The 5gφ level of NC¹²⁺ at R = 1.2 bohr

An electron in ℝ³ has H = −½Δ − 7/r_A − 6/r_B in atomic units, with A and B fixed 1.2 apart. In ξ = (r_A+r_B)/1.2 and η = (r_B−r_A)/1.2, 5gφ has axial angular momentum m = 3, no node in ξ and one node in η. We enclose the 5gφ eigenvalue E.

Bounds are rounded outwards (lower ones down, upper ones up). Gaps and percentages come from the printed numbers, unless stated otherwise.

At R = 0 the level is the 5g state of charge 13, at −169/50. 4fφ and 5gφ never cross, so at large R they end at −49/32 (n = 4 on A) and −9/8 (n = 4 on B), 5gφ with parabolic numbers n₁ = 0, n₂ = 0. The united-atom series −169/50 + (1183/20625)R² estimates −3.2974, without proof.

With E = −(25/18)p², 2r_Ar_B(H−E) splits into
X = −∂(ξ²−1)∂ + 9/(ξ²−1) + p²(ξ²−1) − 15.6ξ on ξ > 1 and Y = −∂(1−η²)∂ + 9/(1−η²) + p²(1−η²) − 1.2η on |η| < 1.
Let α be X's lowest eigenvalue, and β Y's second. Both grow with p, and they cancel at the p of 5gφ. So any p and λ with α ≥ λ ≥ −β prove E ≥ −(25/18)p², and the reverse inequalities prove the reverse.

For a lower bound take p = 1.545 and λ = −21.6, and put ν = 15.6/2p = 520/103 and x = 3.09(ξ−1). Expand in Laguerre functions, f = x^(3/2) e^(−x/2) Σ cₖLₖ⁽³⁾(x), whose squared norms go as the binomials C(k+3,3). X is the diagonal 6.18(k+2) − ν(ν−1) − 15.6, plus D†D with D = x d/dx + x/2 − 417/103, minus 13.905/(x+6.18). D†D is a sum of squares that link neighbouring k. The last term is −9/4 plus more squares, since f²x/(x+6.18) is the minimum of (f−d)² + xd²/6.18 over a second series d with coefficients dₖ. Dropping the squares that reach k ≥ 3 can only lower X + 21.6. It leaves a diagonal tail ≥ 14.2 and this form, exact in the proof and rounded here:
−4.329c₀² + 7.403c₁² + 80.31c₂² + (2.549c₀ + 4c₁)² + 4(1.549c₁ + 5c₂)² + 2.25(c₀ − d₀)² + 9(c₁ − d₁)² + 22.5(c₂ − d₂)² + 1.456(d₀ − d₁)² + 7.282(d₁ − d₂)².
Gaussian elimination, here and below on the exact form, gives the pivots 3.71 (d₀), 3.05 (c₀), 16.9 (d₁), 5.76 (c₁), 25.5 (d₂), 33.5 (c₂). Each negative one counts an eigenvalue under λ, and with no negative pivot, α ≥ −21.6.

On series Σ (2l+1)uₗPₗ⁽³⁾(η) of associated Legendre functions, Y − 21.6 has the form Σ C(l+3,6)[(2l+1)(l²+l−22.8)uₗ² + 1.2(l+4)(uₗ−uₗ₊₁)² + 2.387025(l+4)(l+5)(uₗ−uₗ₊₂)²/(2l+3)]. Dropping the squares that reach l ≥ 8 leaves a tail ≥ 49.2 and this symmetric 5×5 band matrix:
l | diagonal | to l+1 | to l+2 | pivot
3 | −52.35 | −8.4 | −14.85 | −52.3
4 | 8.569 | −67.2 | −109.4 | 9.92
5 | 3065 | −302.4 | −462.7 | 2645
6 | 22386 | −1008 | – | 20789
7 | 106051 | – | – | 105902
With one negative pivot, β ≥ 21.6 and E ≥ −(25/18)(1.545)² ≥ −3.316.

For an upper bound keep every square, but set the coefficients with k ≥ 3 or l ≥ 8 to zero, which can only raise α and β. At p = 1.535, λ = −21.8 and ν = 1560/307, X + 21.8 gives
−4.510c₀² + 6.522c₁² + 77.70c₂² + (2.581c₀ + 4c₁)² + 4(1.581c₁ + 5c₂)² + 10(0.5814c₂)² + 2.25(c₀ − d₀)² + 9(c₁ − d₁)² + 22.5(c₂ − d₂)² + 1.466(d₀ − d₁)² + 7.329(d₁ − d₂)² + 21.99d₂²,
which is about −9.6 at (d₀, c₀, d₁, c₁, d₂, c₂) = (10, 18, −2, −6, 0, 1), so α < −21.8. Y − 21.8 gives Σ C(l+3,6)[(2l+1)(l²+l−23)uₗ² + 1.2(l+4)(uₗ−uₗ₊₁)² + 2.356225(l+4)(l+5)(uₗ−uₗ₊₂)²/(2l+3)]:
l | diagonal | to l+1 | to l+2 | pivot
3 | −53.94 | −8.4 | −14.66 | −53.9
4 | −5.442 | −67.2 | −108.0 | −4.13
5 | 2997 | −302.4 | −456.7 | 4020
6 | 23618 | −1008 | – | 25955
7 | 112029 | – | – | 111949
With 2 negative pivots, β < 21.8 and E < −3.272.

Keeping N Laguerre and L Legendre terms, and tuning p, gives these bounds on E. The spreads are the distances between the two bounds on α, and on β, at the true p.
N | L | α spread | β spread | lower | upper | gap/(−E) | time
0 | 0 | – | – | −4.34 | none | – | 6 ms
2 | 3 | 0.8 | 2 | −3.60 | −3.24 | 11% | 10 ms
3 | 5 | 0.006 | 0.0006 | −3.29059 | −3.28969 | 0.027% | 7 ms
4 | 5 | 2×10⁻⁵ | 0.0006 | −3.290124 | −3.290046 | 0.0024% | 7 ms
4 | 7 | 2×10⁻⁵ | 5×10⁻⁸ | −3.2900491 | −3.2900467 | 7.3×10⁻⁵% | 7 ms
5 | 7 | 4×10⁻⁷ | 5×10⁻⁸ | −3.290047848 | −3.290047791 | 1.7×10⁻⁶% | 8 ms
The first row, with no squares, solves 8p + 7.8/p − 60.84/p² = −0.95. With long cuts but one whole group of squares omitted, the bound is −3.72 without D†D (13% too low), −3.55 without p²(1−η²) (7.9% too low), −3.45 without 1.2(1−η) (4.9% too low) and −3.44 without the differences of the dₖ (4.6% too low). The estimate −3.2974 was 0.22% too low.

Uncertified, the eigenfunctions of X and Y for 5gφ have ⟨ξ⟩ = 3.202, ⟨ξ²⟩ = 11.12, ⟨η⟩ = 0.003 and ⟨η²⟩ = 0.279. So ⟨1/r_A⟩ = (5/3)(3.202 + 0.003)/(11.12 − 0.279) = 0.493, ⟨1/r_B⟩ = (5/3)(3.202 − 0.003)/(11.12 − 0.279) = 0.492. Their unrounded values give ⟨−½Δ⟩ = 3.11 and, by the virial theorem, dE/dR = 0.15.

Changing the number of η nodes from 1, cuts that reach a gap of 0.01% before rounding give:
level | ξ, η nodes | p | N | L | E
4fφ | 0, 0 | 1.8 | 3 | 4 | [−4.5300, −4.5296]
5gφ | 0, 1 | 1.5 | 4 | 5 | [−3.2902, −3.2900]
6hφ | 0, 2 | 1.3 | 4 | 6 | [−2.3516, −2.3514]
7iφ | 0, 3 | 1.1 | 5 | 6 | [−1.7341, −1.7339]
8kφ | 0, 4 | 0.98 | 6 | 7 | [−1.3266, −1.3265]